The Neumann gap of a polyomino of 25 squares

· · · A · · ·
· · B C D E ·
· · F G H I ·
· J K L M N O
· P Q R S · T
U V W X Y · ·

With ∂ψ/∂n = 0 on the boundary of these 25 unit squares, the continuum −∇² has λ₁ = 0. Bound λ₂. Refine the bounds with high-order elements.

Bounds are rounded outwards (lower ones down, upper ones up). Widths come from the printed bounds.

Let m be the mean of ψ on a square. Over adjacent pairs, Σ(m − m′)² ≤ ∫|∇ψ|², and the variance within the squares is at most ∫|∇ψ|²/π². Adding the variances between and within them gives 1/λ₂ ≤ 1/a + 1/π², where a is the gap of the squares' graph Laplacian.

Dropping BF, DH, EI, FK, HM, IN, PQ, QR, RS, VW, WX and XY leaves a tree. Join every pair of squares by its path. By Cauchy–Schwarz, 25/a is at most the largest total length of the paths through one link.

link | smaller side | sizes | each side's summed distances to it | total length
GL | ABCDEFGHI | 9, 16 | 14, 38 | 9×16 + 16×14 + 9×38 = 710
KL | JKPQUVW | 7, 18 | 13, 41 | 7×18 + 18×13 + 7×41 = 647
LM | MNOSTY | 6, 19 | 9, 46 | 6×19 + 19×9 + 6×46 = 561
CG | ABCDE | 5, 20 | 5, 58 | 5×20 + 20×5 + 5×58 = 490
JK | JPUV | 4, 21 | 6, 62 | 4×21 + 21×6 + 4×62 = 458
JP | PUV | 3, 22 | 3, 83 | 3×22 + 22×3 + 3×83 = 381
MN | NOT | 3, 22 | 3, 68 | 3×22 + 22×3 + 3×68 = 336
PV | UV | 2, 23 | 1, 105 | 2×23 + 23×1 + 2×105 = 279
NO | OT | 2, 23 | 1, 90 | 2×23 + 23×1 + 2×90 = 249
CD | DE | 2, 23 | 1, 80 | 2×23 + 23×1 + 2×80 = 229
MS | SY | 2, 23 | 1, 71 | 2×23 + 23×1 + 2×71 = 211
KQ | QW | 2, 23 | 1, 69 | 2×23 + 23×1 + 2×69 = 207
GH | HI | 2, 23 | 1, 65 | 2×23 + 23×1 + 2×65 = 199
LR | RX | 2, 23 | 1, 58 | 2×23 + 23×1 + 2×58 = 185
UV | U | 1, 24 | 0, 128 | 24 + 128 = 152
OT | T | 1, 24 | 0, 113 | 24 + 113 = 137
DE | E | 1, 24 | 0, 103 | 24 + 103 = 127
SY | Y | 1, 24 | 0, 94 | 24 + 94 = 118
QW | W | 1, 24 | 0, 92 | 24 + 92 = 116
HI | I | 1, 24 | 0, 88 | 24 + 88 = 112
AC | A | 1, 24 | 0, 82 | 24 + 82 = 106
BC | B | 1, 24 | 0, 82 | 24 + 82 = 106
RX | X | 1, 24 | 0, 81 | 24 + 81 = 105
FG | F | 1, 24 | 0, 67 | 24 + 67 = 91

So a ≥ 5/142 and λ₂ ≥ 0.0350. The full Laplacian has the diagonal (1, 2, 4, 3, 2, 3, 4, 4, 3, 2, 4, 4, 4, 3, 2, 3, 4, 4, 3, 1, 1, 3, 3, 3, 2). With 0.189 taken off it, the pivots are 0.811, 1.81, 2.03, 2.32, 1.38, 2.07, 2.30, 2.40, 1.19, 1.81, 2.38, 2.05, 1.57, −0.909, 2.91, 2.29, 3.54, 4.11, 3.08, 0.227, 0.811, 0.985, 0.879, 0.824, 0.017. Only N's is negative, so a > 0.189 and λ₂ ≥ 0.185. From above, try a bilinear ψ with these corner values:

  ·   ·   · −10  −9   ·   ·   ·
  ·   ·  −5  −7  −9 −12 −14   ·
  ·   ·  −3  −4  −8 −12 −13   ·
  ·  12   6   1  −4 −10 −16 −21
  ·  14  12   7   2  −5 −20 −22
 24  20  16  11   7   5 −24 −23
 24  22  18  13   9   8   ·   ·

Summed from A to Y, ∫|∇ψ|² = (24 + 52 + 82 + 76 + 16 + 364 + 244 + 208 + 100 + 208 + 366 + 366 + 436 + 744 + 120 + 208 + 246 + 244 + 484 + 48 + 64 + 120 + 174 + 120 + 52)/6 = 861, ∫ψ² = (2766 + 838 + 1804 + 3820 + 5860 + 178 + 628 + 2704 + 5896 + 4456 + 1704 + 264 + 868 + 6204 + 14100 + 8752 + 4884 + 1762 + 418 + 17844 + 18256 + 13056 + 7656 + 3660 + 1918)/36 = 10858/3 and ∫ψ = 3/4. Without its mean, ψ gives λ₂ ≤ 0.238. On triangles of diameter h, Crouzeix–Raviart elements with Liu's correction, and conforming linear ones, give these lower and upper bounds:

h | edges | lower | upper | width/upper | time
1 | 164 | 0.202 | 0.239 | 15% | 10 ms
1/2 | 628 | 0.212 | 0.227 | 6.6% | 30 ms
1/4 | 2456 | 0.2169 | 0.2224 | 2.5% | 60 ms
1/8 | 9712 | 0.2185 | 0.2207 | 1.0% | 0.6 s (also bounding λ₃ to λ₆)

The finest mesh also proves λ₃ ≥ ρ = 0.359. For a normalized trial state u of energy Λ < ρ and a field σ with div σ = −Λu and σ·n = 0 on the walls, let η² = ∫|σ − ∇u|². Lehmann–Goerisch gives 1/λ₂ ≤ 1/Λ + ρη²/(Λ²(ρ − Λ)).

degree | triangles | η² | lower | upper Λ | width/upper | time
2 | 100 | 0.0040 | 0.212 | 0.223 | 4.9% | 30 ms
3 | 268, graded | 5.3×10⁻⁵ | 0.21951 | 0.21965 | 0.064% | 50 ms
4 | 436, graded | 1.5×10⁻⁶ | 0.2196073 | 0.2196112 | 0.0018% | 0.1 s